Ground-space overlaps and the gap of a spin-2 chain with a deformed double valence bond

On an infinite chain with the spin-2 states |2⟩, |1⟩, |0⟩, |−1⟩, |−2⟩, Ω has amplitudes ⋯A(s₁)A(s₂)⋯, where
A(2) = [[0,0,3], [0,0,0], [0,0,0]]
A(1) = [[0,1,0], [0,0,−1], [0,0,0]]
A(0) = [[1,0,0], [0,−3,0], [0,0,1]]
A(−1) = [[0,0,0], [−1,0,0], [0,1,0]]
A(−2) = [[0,0,0], [0,0,0], [1,0,0]]
In H = Σhᵢ, each h projects 2 adjacent sites on the kernel of their density matrix in Ω. Bound the bulk gap Δ.

All bounds are rounded outwards (lower ones down, upper ones up). Percentages come from the printed bounds.

The entries of A(s₁)A(s₂) give the 2-site states that occur in Ω:
(1,1): 3|2,−2⟩ − |1,−1⟩ + |0,0⟩
(1,2): 3|2,−1⟩ − 3|1,0⟩ + |0,1⟩
(1,3): 3|2,0⟩ − |1,1⟩ + 3|0,2⟩
(2,1): −|1,−2⟩ + 3|0,−1⟩ − |−1,0⟩
(2,2): −|1,−1⟩ + 9|0,0⟩ − |−1,1⟩
(2,3): −|1,0⟩ + 3|0,1⟩ − 3|−1,2⟩
(3,1): |0,−2⟩ − |−1,−1⟩ + |−2,0⟩
(3,2): |0,−1⟩ − 3|−1,0⟩ + |−2,1⟩
(3,3): |0,0⟩ − |−1,1⟩ + 3|−2,2⟩
They span 9 of 25 dimensions. Products of length 2 span all 3×3 matrices and 3 sites have exactly 9 zero-energy states. So on any longer stretch those differ only by their end indices, and Ω is the infinite chain's only one.

Lower bounds. Let εₘ be the least nonzero level of m consecutive terms with open ends. Terms more than 1 apart commute, so their products are ≥ 0, and ‖h‖ ≤ 1. Squaring the block and adding its translates, as Knabe did, then gives Δ ≥ (mεₘ − 1)/(m − 1), which no length below makes positive. A semidefinite program also looks for a γ for which H² − γH splits into positive m-term pieces and positive distant products, so Δ ≥ γ.
m | largest matrix | εₘ ≥ | unknowns in the program | γ | seconds
2 | 19 | 0.0221 | 21 | fails (≈ −0.78) | 0.05
3 | 85 | 0.0278 | 768 | fails (≈ −0.065) | 0.5
4 | 381 | 0.0313 | – | not run | 0.5

The transfer map E(X) = ΣA(s)XA(s)ᵀ is [[1,1,9], [1,9,1], [1,1,1]] on X₁₁,X₂₂,X₃₃, [[−3,−1], [−1,−3]] on X₁₂,X₂₃ (likewise transposed) and 1 on X₁₃ (likewise transposed). From (x + 4)²(x + 2)²(x − 1)²(x³ − 11x² + 8x + 64) = 0 its top eigenvalue is λ = 9.433, with left eigenvector L = diag(1, 6.584, 1.848) and right R = diag(1, 3.563, 0.5411). The next in modulus is −4, so the correlation length is 1.17.

Inner products of n-site ground states are entries of Eⁿ, here block by block:
E²: [[11,19,19], [11,83,19], [3,11,11]]; [[10,6], [6,10]]; 1
E³: [[49,201,137], [113,777,201], [25,113,49]]; [[−36,−28], [−28,−36]]; 1
They fix δ = ‖G_XY G_YZ − G_XYZ‖, where G projects on the zero-energy states of adjacent stretches X, Y, Z. Following Fannes, Nachtergaele and Werner, cover the chain by blocks XY of m terms, s = |X| = |Z| sites apart. Each is at least εₘ(1 − G), and those projectors add up to an operator with gap at least 1 − 2δ. Averaging over the s placements gives Δ ≥ (s/m)εₘ(1 − 2δ):
2+1+2 sites: δ ≤ 0.84, no bound
2+2+2 sites: δ ≤ 0.467, Δ ≥ (2/3)·0.0278·0.066 ≥ 0.00122
3+2+3 sites: δ ≤ 0.473, Δ ≥ (3/4)·0.0313·0.054 ≥ 0.00126
Nachtergaele's martingale method instead sorts an excitation by the leftmost site Z at which it leaves the ground space. If YZ has n sites and m terms, X is infinite and δ√n < 1, then Δ ≥ εₘ(1 − δ√n)²/m:
∞+2+1 sites: δ ≤ 0.447, δ√3 ≤ 0.775, Δ ≥ 0.0221·0.225²/2 ≥ 0.000559
∞+3+1 sites: δ ≤ 0.21, δ√4 ≤ 0.42, Δ ≥ 0.0278·0.58²/3 ≥ 0.00311
∞+4+1 sites: δ ≤ 0.0944, δ√5 ≤ 0.212, Δ ≥ 0.0313·0.788²/4 ≥ 0.00485

One site has density matrix [[0.0203,0,0,0,0], [0,0.0297,0,0,0], [0,0,0.8875,0,0], [0,0,0,0.0548,0], [0,0,0,0,0.0077]]. A single mode Σₓe^(ikx)(Oₓ − ⟨O⟩)Ω is orthogonal to Ω, so Δ is at most its energy f/S, where f and S are the Fourier sums over all x of ⟨O₀†HOₓ⟩ and of the connected Cₓ = ⟨O₀†Oₓ⟩. Cₓ and S come from unrounded values. The 9 best distinct bounds from Sᶻ and the |s⟩⟨t|, with k the best multiple of π/2 or π/3 for each O:
O | ⟨O⟩ | C₀, C₁, C₂ | f | k | S | Δ ≤
Sᶻ | 0 | 0.196, −0.121, 0.0261 | 0.09039 − 0.09039 cos k | π | 0.5024 | 0.360
|2⟩⟨2| | 0.0203 | 0.0199, −0.000411, 0.00164 | 0.01632 − 0.002037 cos k | 0 | 0.02329 | 0.614
|2⟩⟨0| | 0 | 0.888, 0.00215, 0.000228 | 0.947 − 0.785 cos k | 0 | 0.892 | 0.182
|0⟩⟨2| | 0 | 0.0203, 0.00215, 0.000228 | 0.00906 + 0.0000972 cos k | 0 | 0.0251 | 0.365
|0⟩⟨1| | 0 | 0.0297, −0.00944, 0.0129 | 0.0076333 + 0.0011147 cos k | π | 0.10169 | 0.0642
|0⟩⟨0| | 0.888 | 0.0998, 0.0521, 0.0217 | 0.06540 + 0.02980 cos k | 0 | 0.2717 | 0.351
|0⟩⟨−1| | 0 | 0.0548, −0.0174, 0.0155 | 0.0278 + 0.00277 cos k | π | 0.151 | 0.166
|−1⟩⟨0| | 0 | 0.888, −0.0174, 0.0155 | 0.2883 + 0.09443 cos k | π | 0.9839 | 0.198
|−1⟩⟨−1| | 0.0548 | 0.0518, −0.00219, 0.00827 | 0.0416 − 0.00121 cos k | 0 | 0.0688 | 0.588
Optimizing a plane wave of one tensor that replaces the A's on 1, 2, 3 sites (36, 180, 900 parameters, 5 s) gives Δ ≤ 0.0398, 0.0313, 0.0296 at k = π.

So 0.00485 ≤ Δ ≤ 0.0296, a width of 84% of the upper bound. Overlapping blocks reach 4.3% of the upper bound, and the martingale method 16%.